Completing the square for a hindered plane rotor

(a) A plane rotor has H = −d²/dθ² + V with V = (1/2) cos θ, on 2π-periodic functions and in units of its rotational constant. E₀ is its lowest energy. Bound E₀ from below by factorizing H, and from above by a trial state.
(b) As in (a), with V = cos θ.

Bounds are rounded outwards (lower ones down, upper ones up). Gaps, and the percentages by which bounds miss, come from the rounded numbers as printed.

(a) The ground state has no node, so work among states even in θ. With c = cos θ ∈ [−1, 1], V = c/2.

For real W(θ), integrating ‖ψ′ + Wψ‖² by parts gives H = A†A + U, with A = d/dθ + W and U = V + W′ − W². As A†A ≥ 0, E₀ ≥ inf U, and a number lies under U if the difference can be written with no negative term.

With W = a sin θ, U = a²c² + (a + 1/2)c − a², and inf U is largest near a = −0.362. For W = −(1/3) sin θ,
  W′ = −c/3 and W² = 1/9 − c²/9
  U = c²/9 + c/6 − 1/9
  U + 7/40 = c²/9 + c/6 + 23/360 = (1/9)(c + 3/4)² + 1/720 ≥ 0
so E₀ ≥ −7/40 = −0.175.

With W = (bc + a) sin θ, U = b²c⁴ + 2abc³ + (a² − b² + 2b)c² + (−2ab + a + 1/2)c − a² − b, and inf U is largest near a = −0.444 and b = −0.0703. For W = (−17c/250 − 11/25) sin θ,
  W′ = −17c²/125 − 11c/25 + 17/250 and W² = −289c⁴/62500 − 187c³/3125 − 11811c²/62500 + 187c/3125 + 121/625
  U = 289c⁴/62500 + 187c³/3125 + 3311c²/62500 + c/6250 − 157/1250
  U + 16/125 = (c + 1)[c²(289c/62500 + 3451/62500) + (3/1250 − 7c/3125)] ≥ 0
so E₀ ≥ −16/125 = −0.128.

Upper bound. The mean energy of any trial state is at least E₀. Take ψ = 1 − 5c/12, so that ψ′ = (5/12) sin θ. Averaging over the normalized measure, ⟨cⁿ⁺²⟩/⟨cⁿ⟩ = (n + 1)/(n + 2) and odd moments vanish, so ⟨c²⟩ = 1/2. Then
  norm = ⟨25c²/144 − 5c/6 + 1⟩ = 25/288 + 1 = 313/288
  kinetic = ⟨−25c²/144 + 25/144⟩ = −25/288 + 25/144 = 25/288
  potential = ⟨25c³/288 − 5c²/12 + c/2⟩ = −5/24
and E₀ ≤ (25/288 − 5/24)/(313/288) = −35/313 < −0.11182.

A more flexible state does better. Take ψ = 1 − 9c/20 + c²/20, so that ψ′ = (9/20 − c/10) sin θ. With ⟨c⁴⟩ = 3/8 as well,
  norm = ⟨c⁴/400 − 9c³/200 + 121c²/400 − 9c/10 + 1⟩ = 3/3200 + 121/800 + 1 = 3687/3200
  kinetic = ⟨−c⁴/100 + 9c³/100 − 77c²/400 − 9c/100 + 81/400⟩ = −3/800 − 77/800 + 81/400 = 41/400
  potential = ⟨c⁵/800 − 9c⁴/400 + 121c³/800 − 9c²/20 + c/2⟩ = −27/3200 − 9/40 = −747/3200
and E₀ ≤ (41/400 − 747/3200)/(3687/3200) = −419/3687 < −0.11364.

So −0.12800 ≤ E₀ ≤ −0.11364, a gap of 3.7% of the zero-point energy (0.386). Numerically (uncertified) E₀ ≈ −0.113785. On the same scale the lower bounds −0.17500 and −0.12800 miss it by 16% and 3.7%, and the upper bounds −0.11182 and −0.11364 by 0.51% and 0.038%. In the numerical state, and for the last W, ⟨A†A⟩ makes up 3% of E₀ + 16/125 and ⟨U + 16/125⟩ the other 97%.

(b) With c = cos θ ∈ [−1, 1], V = c.

With W = a sin θ, U = a²c² + (a + 1)c − a², and inf U is largest near a = −0.572. For W = −(3/5) sin θ,
  W′ = −3c/5 and W² = 9/25 − 9c²/25
  U = 9c²/25 + 2c/5 − 9/25
  U + 106/225 = 9c²/25 + 2c/5 + 1/9 = (9/25)(c + 5/9)² ≥ 0
so E₀ ≥ −106/225 > −0.4712.

With W = (bc + a) sin θ, U = b²c⁴ + 2abc³ + (a² − b² + 2b)c² + (−2ab + a + 1)c − a² − b, and inf U is largest near a = −0.731 and b = −0.136. For W = (−17c/120 − 11/15) sin θ,
  W′ = −17c²/60 − 11c/15 + 17/120 and W² = −289c⁴/14400 − 187c³/900 − 497c²/960 + 187c/900 + 121/225
  U = 289c⁴/14400 + 187c³/900 + 15c²/64 + 53c/900 − 713/1800
  U + 49/120 = (c + 1)[(49/1100)(c + 11/21)² + c²(289c/14400 + 7559/52800)] ≥ 0
so E₀ ≥ −49/120 > −0.4084.

Upper bound. Take ψ = 1 − 2c/3, so that ψ′ = (2/3) sin θ. Averaging over the normalized measure, ⟨cⁿ⁺²⟩/⟨cⁿ⟩ = (n + 1)/(n + 2) and odd moments vanish, so ⟨c²⟩ = 1/2. Then
  norm = ⟨4c²/9 − 4c/3 + 1⟩ = 2/9 + 1 = 11/9
  kinetic = ⟨−4c²/9 + 4/9⟩ = −2/9 + 4/9 = 2/9
  potential = ⟨4c³/9 − 4c²/3 + c⟩ = −2/3
and E₀ ≤ (2/9 − 2/3)/(11/9) = −4/11 < −0.3636.

A more flexible state does better. Take ψ = 1 − 5c/6 + c²/6, so that ψ′ = (5/6 − c/3) sin θ. With ⟨c⁴⟩ = 3/8 as well,
  norm = ⟨c⁴/36 − 5c³/18 + 37c²/36 − 5c/3 + 1⟩ = 1/96 + 37/72 + 1 = 439/288
  kinetic = ⟨−c⁴/9 + 5c³/9 − 7c²/12 − 5c/9 + 25/36⟩ = −1/24 − 7/24 + 25/36 = 13/36
  potential = ⟨c⁵/36 − 5c⁴/18 + 37c³/36 − 5c²/3 + c⟩ = −5/48 − 5/6 = −15/16
and E₀ ≤ (13/36 − 15/16)/(439/288) = −166/439 < −0.3781.

So −0.4084 ≤ E₀ ≤ −0.3781, a gap of 4.9% of the zero-point energy (0.622). Numerically (uncertified) E₀ ≈ −0.37849. On the same scale the lower bounds −0.4712 and −0.4084 miss it by 15% and 4.8%, and the upper bounds −0.3636 and −0.3781 by 2.4% and 0.063%. In the numerical state, and for the last W, ⟨A†A⟩ makes up 10% of E₀ + 49/120 and ⟨U + 49/120⟩ the other 90%.